Bounds from concavity in the Kondo–Hubbard model on the sawtooth chain at n = 1/2

Spin-½ electrons move on an infinite one-dimensional lattice with sites A and B in each cell. Each site i also has a localized spin ½, labelled i′. Each cell's bonds, with the far end's cell offset in brackets, are of two types:
  α (base): A–A(1), with t = 1
  β (teeth): A–B, B–A(1), with t = 1.5
Coordination numbers are 4 for A, and 2 for B.

  H = −Σ_bonds t T_ij + Σ_sites [U d_i + J_K S_i·S_i′],

with T_ij = Σ_σ (c†_iσ c_jσ + h.c.), n_i = n_i↑ + n_i↓, d_i = n_i↑ n_i↓ and S_i the spin at i. Here U = 8 and J_K = 1.5. There are n = 1/2 electrons per site, or 1 per cell, and e is the ground-state energy per site. What do energy bounds at other values of U prove about w = ⟨∂H/∂U⟩ per site, in any ground state at U = 8?

Bounds on e and w are rounded outwards (lower ones down, upper ones up). Gaps come from the printed numbers.

Here w = 0.5⟨d_i on A⟩ + 0.5⟨d_i on B⟩, averaged over equivalent terms. The ground state at U = 8 is a trial state at any other U, so e(U) ≤ e(8) + (U − 8)w. A lower bound at a larger U therefore limits w from below, and one at a smaller U from above.

Lower bounds come from Anderson's argument. In a symmetry-averaged state equivalent terms have equal means, so one cell of H − μ Σ n_i has the same mean as any cluster operator h with the same total coefficient for each type of term. That mean is at least the lowest level of h over all particle numbers. The coefficients are optimized on the sites A0 B0 A1, and then on A0 B0 A1 B1 A2, there with T_ij and S_i·S_j allowed on further pairs, in 2 s a point. Sites are named by position, so B1 is site B of cell 1. Upper bounds are from matrix-product states of bond dimension up to 56. The gap between the two is given relative to the energy that the upper bound gains over uncorrelated sites, filled at random so as to minimize just the on-site terms.

At U = 8, with sites numbered from 1 as listed, the coefficients on three sites, at μ = −1.936, round to
  h = −T_13 − 3(T_12 + T_23)/2 + 1.5(S_1·S_1′ + S_3·S_3′)/2 + 1.5 S_2·S_2′ + 8(d_1 + d_3)/2 + 8 d_2 + 1.936(n_1 + n_3)/2 + 1.936 n_2.
With 0, 1, 2, … electrons the lowest levels are about 0.00, −1.864, −1.864, 0.47, 5.74, 12.10, 23.74. The proved minimum gives e ≥ [−1.8643 − 1.936]/2 ≥ −1.901.

At U = 16, the coefficients on three sites, at μ = −1.22, round to
  h = −T_13 − 3(T_12 + T_23)/2 + 1.5(S_1·S_1′ + S_3·S_3′)/2 + 1.5 S_2·S_2′ + 16(d_1 + d_3)/2 + 16 d_2 + 1.22(n_1 + n_3)/2 + 1.22 n_2.
The levels are about 0.00, −2.357, −2.357, −0.39, 8.13, 18.13, 36.88. The proved minimum gives e ≥ [−2.3575 − 1.22]/2 ≥ −1.789.

The table's other lower bounds, including all those on 5 sites, come from separate certificates that are not shown. Unless stated otherwise, what follows uses the better lower bound in each row.
U | lower bound, 3 sites | lower bound, 5 sites | upper bound | uncorrelated sites | gap
0 | −2.191 | −1.907 | – | – | –
2 | −2.087 | −1.812 | – | – | –
4 | −2.009 | −1.745 | −1.642 | −0.563 | 9.5%
6 | −1.948 | −1.697 | – | – | –
8 | −1.901 | −1.663 | −1.577 | −0.563 | 8.5%
12 | −1.833 | −1.617 | – | – | –
16 | −1.789 | −1.588 | −1.528 | −0.563 | 6.2%
24 | −1.736 | −1.557 | – | – | –
32 | −1.707 | −1.541 | – | – | –

The chords from U = 8 are:
  to 0: w ≤ (−1.577 + 1.907)/8 ≤ 0.042
  to 2: w ≤ (−1.577 + 1.812)/6 ≤ 0.040
  to 4: w ≤ (−1.577 + 1.745)/4 ≤ 0.042
  to 6: w ≤ (−1.577 + 1.697)/2 ≤ 0.060
  to 12: w ≥ (−1.617 + 1.577)/4 ≥ −0.010
  to 16: w ≥ (−1.588 + 1.577)/8 ≥ −0.002
  to 24: w ≥ (−1.557 + 1.577)/16 ≥ 0.001
  to 32: w ≥ (−1.541 + 1.577)/24 ≥ 0.001
So 0.001 ≤ w ≤ 0.040, from U = 32 and 2. The trial state has 0.011 (uncertified). With three sites the range is −0.006 to 0.077. The short chord to 12 is not the best, and over so small a step the gap 0.086 amounts to 0.022 in w.

At U = 4 the best chords go to 16 and 0: w ≥ (−1.588 + 1.642)/12 ≥ 0.004 and w ≤ (−1.642 + 1.907)/4 ≤ 0.067, against 0.024 in the trial state.
At U = 16 the best chords go to 32 and 8: w ≥ (−1.541 + 1.528)/16 ≥ −0.001 and w ≤ (−1.528 + 1.663)/8 ≤ 0.017, against 0.003 in the trial state.
These two ranges overlap, so they do not prove that w changes at all. Concavity also fills in the table: e(10) is at least the average of −1.663 and −1.617, so at least −1.640, and at most −1.577 + 2 × (0.040) ≤ −1.497.